An electron and a repulsive charge in a disc with a harmonic potential: Temple and Lehmann bounds

In effective atomic units, H = −½∇² + 1/r + ½r² acts in the 2D continuum region r < 2, with ψ = 0 at r = 2. States go as e^(imφ). Enclose E, the lowest level with m = 0. Levels are counted within that sector.

Bounds, including intermediate ones, are rounded outwards (lower ones down, upper ones up). Gaps and percentages come from the printed numbers.

If E < ρ ≤ E₂, the second level, then (H − E)(H − ρ) ≥ 0. That gives Temple's E ≥ ⟨H⟩ − variance/(ρ − ⟨H⟩) whenever ⟨H⟩ < ρ. Since 1/r + ½r² ≥ 1.5, and the second level without it is at least 3.808, E₂ ≥ 5.308. Rounding down, take ρ = 5.3.

Put r = 2x and write the radial function as f(x). On 0 < x < 1,
  Hf = [−x f″ − f′ + (4 + 16x³)f]/(8x).
The measure is x dx, and f needs f(1) = 0. In two dimensions ⟨H²⟩ diverges without the cusp f′(0) = 4f(0), so that is imposed too. The first three basis functions are
  f₁ = 1 + 4x − 5x²,  Hf₁ = 9/2 − (5/2)x + 2x² + 8x³ − 10x⁴
  f₂ = x² − x³,  Hf₂ = −1/2 + (13/8)x − ½x² + 2x⁴ − 2x⁵
  f₃ = x³ − x⁴,  Hf₃ = −(9/8)x + (5/2)x² − ½x³ + 2x⁵ − 2x⁶
i, j | ⟨fᵢ, fⱼ⟩ | ⟨fᵢ, Hfⱼ⟩ | ⟨Hfᵢ, Hfⱼ⟩
1, 1 | 5/6 | 1943/840 | 35401/5040
1, 2 | 9/140 | 487/2520 | 10985/14784
2, 2 | 1/168 | 23/1008 | 116993/887040
1, 3 | 11/280 | 53/420 | 133373/221760
2, 3 | 1/252 | 95/5544 | 1428991/11531520
3, 3 | 1/360 | 773/55440 | 1484941/11531520

Alone, f₁ has ⟨H⟩ = 1943/700 ≈ 2.7757 and variance 0.7242. Subtracting 0.7242/2.524 ≈ 0.2869 gives E ≥ 2.488.
The 2×2 secular equation 10512ε² − 100794ε + 195997 = 0 has roots 2.7111 and 6.8775 (rounded up), so E ≤ 2.7111. Lehmann's vector, which maximizes the Temple bound, is near
  f = f₁ − 3f₂ = 1 + 4x − 8x² + 3x³,
  Hf = 6 − (59/8)x + (7/2)x² + 8x³ − 16x⁴ + 6x⁵,
with ⟨H⟩ = 2283/842 ≈ 2.7114 and variance 0.1361. Subtracting 0.1361/2.589 ≈ 0.0526 gives E ≥ 2.6588.
The 3×3 secular equation ε³ − 23.4299137ε² + 148.610354ε − 250.118777 ≈ 0 has roots 2.6999, 6.5191 and 14.211 (rounded up), so E ≤ 2.6999. Lehmann's vector is near
  f = f₁ + 2f₂ − 4f₃ = 1 + 4x − 3x² − 6x³ + 4x⁴,
  Hf = 7/2 + (21/4)x − 9x² + 10x³ − 6x⁴ − 12x⁵ + 8x⁶,
with ⟨H⟩ = 19559/7216 ≈ 2.7105 and variance 0.06706. Subtracting 0.06706/2.590 ≈ 0.0259 gives E ≥ 2.6846.

More polynomials close the gap, which is given relative to Δ = E₂ − E ≈ 3.69:
functions | Ritz upper | Temple with Ritz's vector | Lehmann lower | gap/Δ | seconds
1 | 2.78 | 2.48 | 2.48 | 0.081 | 0.001
2 | 2.712 | 2.656 | 2.660 | 0.014 | 0.002
3 | 2.700 | 2.669 | 2.685 | 0.0041 | 0.004
4 | 2.69778 | 2.69732 | 2.69741 | 1.0e-4 | 0.004
6 | 2.69774165 | 2.69774056 | 2.69774106 | 1.6e-7 | 0.008
8 | 2.6977416308 | 2.6977416242 | 2.6977416285 | 6.2e-10 | 0.01

The lower bound that each floor gives, with three functions (the last is min Hψ/ψ for a polynomial with one node):
floor | ρ | Lehmann
potential's minimum | 5.308 | 2.6859
local energy | 6.38 | 2.6945
At ρ = 5.3, raising the lower bound from 2.685 to 2.6977416285 closes 85% of the 3-function gap.

The sector's lowest level of H + g/r is concave in g, with slope ⟨1/r⟩. Local-energy bounds put it above 2.8268 at g = 0.1, above 2.5651 at g = −0.1 and below 2.6978 at g = 0. The two chords give 1.290 ≤ ⟨1/r⟩ ≤ 1.327.